Where Temple's bound loses for ¹A₁, ³A₁ and ³B₂ in BHe₂⁷⁺ (isosceles triangle with apex angle 30°, R = 0.8 bohr)

Two electrons move in the continuum around fixed nuclei: He(1) and He(2) are each a distance R from B, at an angle of 30°, where R = 0.8. In atomic units Ĥ = h₁ + h₂ + 1/r₁₂, with h = −∇²/2 − 2/r_He(1) − 5/r_B − 2/r_He(2). Energies omit the nuclear repulsion, 4/0.414 + 2·10/0.8 ≈ 34.66. The point group is C2v, with He(1) at (0, 0.21, −0.43), B at (0, 0, 0.34) and He(2) at (0, −0.21, −0.43). In each of the sectors ¹A₁ (totally symmetric), ³A₁ and ³B₂ (transforming like y), the levels are E₀ ≤ E₁ ≤ …, with each multiplet counted once. How is a trial function's residual spread over kinetic energy, and what does weighting it gain?

Bounds are rounded outwards (lower ones and ρ down, upper ones up), and gaps and percentages come from the printed numbers. Gaps, w and w·m are rounded up, and shares of ‖r‖² down.

Certified lower bounds on the levels of h include −17.701 (1a₁), −11.612 (2a₁), −7.727 (1b₂), −6.145 (3a₁), −5.209 (4a₁), −4.847 (2b₂) and −3.745 (3b₂). Their sums bound the levels of Ĥ, as the repulsion is positive. Bazley's projection, 1/r₁₂ ≥ (Q r₁₂ Q)⁻¹ with Q spanned by the pairs of 35 orbitals, restores part of it:

sector | some low configurations without repulsion | Bazley's E₀ ≥ | Bazley's E₁ ≥
¹A₁ | (1a₁)² −35.402, 1a₁ 2a₁ −29.313, 1a₁ 3a₁ −23.846 | −32.835 | −27.713
³A₁ | 1a₁ 2a₁ −29.313, 1a₁ 3a₁ −23.846, 1a₁ 4a₁ −22.910 | −28.079 | −22.812
³B₂ | 1a₁ 1b₂ −25.428, 1a₁ 2b₂ −22.548, 1a₁ 3b₂ −21.446 | −24.215 | −21.594

For a normalized ψ of K symmetrized correlated Gaussians, λ = ⟨Ĥ⟩ is an upper bound and r = (Ĥ − λ)ψ is the residual. If λ < ρ ≤ E₁, then (Ĥ − E₀)(Ĥ − ρ) ≥ 0, which gives Temple's E₀ ≥ λ − ‖r‖²/(ρ − λ). Even with half its kinetic energy, h is certified to stay above −32. So with T the electrons' kinetic energy and any s > 0, Ĥ + c ≥ (T + s)/2 for c = 64 + s/2. Dividing the product by Ĥ + c discounts the residual's short wavelengths, and gives the weighted bound E₀ ≥ λ − μ(ρ + c)/(ρ − λ) for a certified μ ≥ 2⟨r|(T + s)⁻¹|r⟩. Both norms are rounded up far enough to cover the rounding of λ.

Both norms come from m(t) = ⟨r|exp(−tT)|r⟩, in which kinetic energies above about 1/t are damped: ‖r‖² = m(0), and μ must be at least 2∫exp(−st)m(t)dt over t > 0. That integrand is convex, so trapezoids overestimate it, and any μ ≥ Σ w·m will do. The weight w is exp(−st) times the lengths of the intervals beside t, with 2/s for the unbounded one. Each sector's first table has m for several bases, and that sum for the largest, all rounded up. Its second compares some smaller bases' gaps with their error, estimated by the height δ of their λ above the best one.

¹A₁ has ρ = −27.713, s = 20 and c = 74:

t | m, K = 16 | m, K = 64 | m, K = 256 | w | w·m
0 | 61.0 | 9.20 | 2.26 | 5.00×10⁻⁸ | 1.13×10⁻⁷
5×10⁻⁸ | not computed | not computed | 0.357 | 2.00×10⁻⁷ | 7.14×10⁻⁸
2×10⁻⁷ | not computed | not computed | 0.0783 | 9.50×10⁻⁷ | 7.44×10⁻⁸
1×10⁻⁶ | not computed | 1.67 | 0.0146 | 4.80×10⁻⁶ | 7.01×10⁻⁸
5×10⁻⁶ | not computed | 0.655 | 0.00391 | 1.90×10⁻⁵ | 7.43×10⁻⁸
2×10⁻⁵ | 18.7 | 0.267 | 0.00156 | 9.50×10⁻⁵ | 1.49×10⁻⁷
0.0001 | 6.52 | 0.0697 | 0.000580 | 0.000480 | 2.79×10⁻⁷
0.0005 | 2.33 | 0.0186 | 0.000213 | 0.00189 | 4.03×10⁻⁷
0.002 | 0.730 | 0.00577 | 6.93×10⁻⁵ | 0.00913 | 6.33×10⁻⁷
0.01 | 0.149 | 0.00126 | 1.18×10⁻⁵ | 0.0393 | 4.64×10⁻⁷
0.05 | 0.0231 | 0.000134 | 1.09×10⁻⁶ | 0.0516 | 5.63×10⁻⁸

The sum is at most 2.39×10⁻⁶. With μ = 2.39×10⁻⁶ and λ = −32.5827458 the gap is 2.39×10⁻⁶·46.287/4.8697458 ≤ 0.0000228, against Temple's 2.26/4.8697458 ≤ 0.465. So E₀ ∈ [−32.5827686, −32.5827458].

K | λ | δ | ‖r‖² | μ | Temple gap/δ | weighted gap/δ
2 | −31.831 | 0.752 | 291 | 1.24 | 94 | 19
4 | −32.285 | 0.298 | 206 | 0.512 | 151 | 17
8 | −32.523 | 0.0597 | 102 | 0.122 | 355 | 20
16 | −32.571 | 0.0117 | 61.0 | 0.0243 | 1073 | 20
32 | −32.5815 | 0.00125 | 22.6 | 0.00308 | 3714 | 23

³A₁ has ρ = −22.812, s = 20 and c = 74:

t | m, K = 16 | m, K = 64 | m, K = 256 | w | w·m
0 | 49.5 | 7.19 | 2.23 | 2.00×10⁻⁷ | 4.46×10⁻⁷
2×10⁻⁷ | not computed | not computed | 0.167 | 1.00×10⁻⁶ | 1.67×10⁻⁷
1×10⁻⁶ | not computed | not computed | 0.0352 | 4.80×10⁻⁶ | 1.69×10⁻⁷
5×10⁻⁶ | not computed | 0.703 | 0.00908 | 1.90×10⁻⁵ | 1.73×10⁻⁷
2×10⁻⁵ | 18.3 | 0.306 | 0.00321 | 9.50×10⁻⁵ | 3.05×10⁻⁷
0.0001 | 6.50 | 0.0955 | 0.00114 | 0.000480 | 5.48×10⁻⁷
0.0005 | 2.47 | 0.0285 | 0.000443 | 0.00189 | 8.38×10⁻⁷
0.002 | 0.919 | 0.00954 | 0.000171 | 0.00913 | 1.57×10⁻⁶
0.01 | 0.192 | 0.00205 | 3.38×10⁻⁵ | 0.0393 | 1.33×10⁻⁶
0.05 | 0.0269 | 0.000207 | 2.62×10⁻⁶ | 0.0516 | 1.36×10⁻⁷

The sum is at most 5.69×10⁻⁶. With μ = 5.69×10⁻⁶ and λ = −28.0339621 the gap is 5.69×10⁻⁶·51.188/5.2219621 ≤ 0.0000558, against Temple's 2.23/5.2219621 ≤ 0.428. So E₀ ∈ [−28.0340179, −28.0339621].

K | λ | δ | ‖r‖² | μ | Temple gap/δ | weighted gap/δ
4 | −27.802 | 0.232 | 147 | 0.347 | 127 | 15
8 | −27.963 | 0.0710 | 92.4 | 0.122 | 253 | 17
16 | −28.020 | 0.0140 | 49.5 | 0.0279 | 679 | 20
32 | −28.0322 | 0.00176 | 24.9 | 0.00419 | 2710 | 23
64 | −28.03382 | 0.000142 | 7.19 | 0.000357 | 9697 | 25

³B₂ has ρ = −21.594, s = 20 and c = 74:

t | m, K = 16 | m, K = 64 | m, K = 256 | w | w·m
0 | 40.5 | 8.67 | 4.07 | 5.00×10⁻⁶ | 2.04×10⁻⁵
5×10⁻⁶ | not computed | 1.09 | 0.215 | 2.00×10⁻⁵ | 4.30×10⁻⁶
2×10⁻⁵ | not computed | 0.543 | 0.111 | 9.50×10⁻⁵ | 1.06×10⁻⁵
0.0001 | 5.55 | 0.187 | 0.0475 | 0.000480 | 2.28×10⁻⁵
0.0005 | 2.37 | 0.0561 | 0.0180 | 0.00189 | 3.41×10⁻⁵
0.002 | 0.950 | 0.0208 | 0.00720 | 0.00913 | 6.58×10⁻⁵
0.01 | 0.278 | 0.00600 | 0.00188 | 0.0393 | 7.39×10⁻⁵
0.05 | 0.0436 | 0.000791 | 0.000237 | 0.0516 | 1.23×10⁻⁵

The sum is at most 0.000245. With μ = 0.000245 and λ = −24.18086 the gap is 0.000245·52.406/2.58686 ≤ 0.00497, against Temple's 4.07/2.58686 ≤ 1.58. So E₀ ∈ [−24.18583, −24.18086].

K | λ | δ | ‖r‖² | μ | Temple gap/δ | weighted gap/δ
1 | −21.967 | 2.21 | 169 | 2.82 | 205 | 179
2 | −23.449 | 0.732 | 174 | 0.950 | 128 | 37
4 | −23.890 | 0.291 | 125 | 0.352 | 187 | 28
8 | −24.100 | 0.0809 | 81.4 | 0.132 | 402 | 34
16 | −24.163 | 0.0179 | 40.5 | 0.0331 | 881 | 38

At most 2.72 m(t) of ‖r‖² can lie at kinetic energies T < 1/t, so the rest lies higher. That share is shown for the largest basis, using a lower bound on its ‖r‖². The table also gives the factors by which the error and the two norms fall as K grows, and the enclosure's width relative to the ionization energy (the ion's ground energy, from a separate trial function, less this level's upper bound: −17.698 + 32.582 = 14.884 for ¹A₁, −17.698 + 28.033 = 10.335 for ³A₁, −17.698 + 24.180 = 6.482 for ³B₂).

sector | share of ‖r‖² | K | δ falls by | μ by | ‖r‖² by | width | seconds for the largest basis
¹A₁ | 1 − 2.72·0.0783/2.25 ≥ 90% at T > 5000000 | 8 → 32 | 48 | 40 | 4.5 | 0.00015% | 45
³A₁ | 1 − 2.72·0.167/2.22 ≥ 79% at T > 5000000 | 16 → 64 | 99 | 78 | 6.9 | 0.00054% | 44
³B₂ | 1 − 2.72·0.215/4.06 ≥ 85% at T > 200000 | 4 → 16 | 16 | 11 | 3.1 | 0.077% | 20